Hydrogen at the focus of a hard spheroid

Let r₁ and r₂ be the distances from z = −3 and z = 3 on the axis. An electron is kept to r₁ + r₂ < 18, with ψ = 0 on the boundary and H = −½∇² − 1/r₂, in atomic units. Enclose E, the lowest level with L_z = 2, in the 3D continuum.

Bounds are rounded outwards (lower ones down, upper ones up), as are the least and greatest ratios before they are added. Gaps come from the printed numbers.

Removing the wall gives E ≥ −1/18. The ball of radius 6 about the nucleus fits inside, so a local-energy bound in it gives E ≤ 0.1804. The ball of radius 12 contains the cavity, so a local-energy bound in it gives E ≥ −0.03126.

With ξ, η = (r₁ ± r₂)/6 and ψ = (x + iy)² f(ξ)g(η), 2r₁r₂(H − ε)ψ/ψ = α(ξ) + β(η), where
  αf = (1 − ξ²)f″ − 6ξf′ − (18εξ² + 6ξ)f,
  βg = (η² − 1)g″ + 6ηg′ + (18εη² − 6η)g.
For positive f and g that vanish at the wall, min α + min β ≥ 0 proves E ≥ ε, and max α + max β ≤ 0 proves E ≤ ε, since (H − ε)ψ/ψ then has one sign (Barta). Put ξ = 1 + 2t in f and η = 1 − 2t in g, with derivatives in t from now on. When a quotient's numerator and denominator are expanded in t^j(1 − t)^(n − j), it is a weighted mean of the ratios of their coefficients.

At ε = 0.036:
  αf = −(t + t²)f″ − (3 + 6t)f′ − (6.648 + 14.592t + 2.592t²)f, and a finite α needs f″(1) = −(9/2)f′(1),
  f = (1 − t)(99 − 149t + 88t² − 25t³ + 3t⁴) = 99 − 248t + 237t² − 113t³ + 28t⁴ − 3t⁵,
  α = (85.848 − 118.056t + 45.576t² + 21.312t³ − 33.24t⁴ + 21.024t⁵ − 7.776t⁶)/(99 − 149t + 88t² − 25t³ + 3t⁴),
  with ratios 85.848/99 ≈ 0.8672, 397.032/445 ≈ 0.8922, 743.016/828 ≈ 0.8974, 740.016/817 ≈ 0.9058, 411.312/451 ≈ 0.9120, 125.592/132 ≈ 0.9515, 14.688/16 ≈ 0.9180.
  βg = −(t − t²)g″ − (3 − 6t)g′ − (5.352 − 9.408t − 2.592t²)g,
  g = 6 − 9t + 5t² − t³,
  β = (−5.112 + 10.616t − 10.88t² + 5.064t³ + 3.552t⁴ − 2.592t⁵)/(6 − 9t + 5t² − t³),
  with ratios −5.112/6 ≈ −0.8520, −14.944/21 ≈ −0.7116, −19.536/29 ≈ −0.6737, −15/20 ≈ −0.7500, −2.056/7 ≈ −0.2937, 0.648/1 ≈ 0.6480.
Since 0.867 − 0.852 > 0, E ≥ 0.036.

At ε = 0.041:
  αf = −(t + t²)f″ − (3 + 6t)f′ − (6.738 + 14.952t + 2.952t²)f,
  f = (1 − t)(72 − 104t + 56t² − 13t³ + t⁴) = 72 − 176t + 160t² − 69t³ + 14t⁴ − t⁵,
  α = (42.864 − 71.792t + 64.136t² − 23.71t³ − 27.674t⁴ + 23.424t⁵ − 2.952t⁶)/(72 − 104t + 56t² − 13t³ + t⁴),
  with ratios 42.864/72 ≈ 0.5953, 185.392/328 ≈ 0.5652, 348.136/616 ≈ 0.5652, 372.194/611 ≈ 0.6092, 211.052/338 ≈ 0.6244, 51.714/99 ≈ 0.5224, 4.296/12 ≈ 0.3580.
  βg = −(t − t²)g″ − (3 − 6t)g′ − (5.262 − 9.048t − 2.952t²)g,
  g = 28 − 43t + 24t² − 5t³,
  β = (−18.336 + 29.61t − 21.696t² − 3.474t³ + 25.608t⁴ − 14.76t⁵)/(28 − 43t + 24t² − 5t³),
  with ratios −18.336/28 ≈ −0.6549, −62.07/97 ≈ −0.6399, −86.616/132 ≈ −0.6562, −74.262/89 ≈ −0.8344, −19.668/30 ≈ −0.6556, −3.048/4 ≈ −0.7620.
Since 0.625 − 0.639 < 0, E ≤ 0.041.

Polynomials fitted to flatten α and β do better, and are checked exactly. Numerical solutions guide the fits and each ε. The ranges are taken at ε ≈ E, and gaps are relative to the rise 0.0949 above the free level. Degrees 2 and 3 gave no enclosure.
degree | range of α | range of β | lower | upper | relative gap | seconds
4 | 0.14 | 0.0034 | 0.0373 | 0.0406 | 0.035 | 0.2
6 | 0.0011 | 3.3e-6 | 0.039383 | 0.039403 | 2.1e-4 | 0.1
8 | 2.1e-6 | 2.6e-8 | 0.039393065 | 0.039393101 | 3.8e-7 | 0.1
α and β approach the separation constants 0.6818 and −0.6818 (uncertified).

Scaling the wall and both foci together:
focus's z | lower | upper
2.1 | 0.203240 | 0.203241
2.7 | 0.073936 | 0.073937
3 | 0.039393 | 0.039394
4.2 | −0.024154 | −0.024153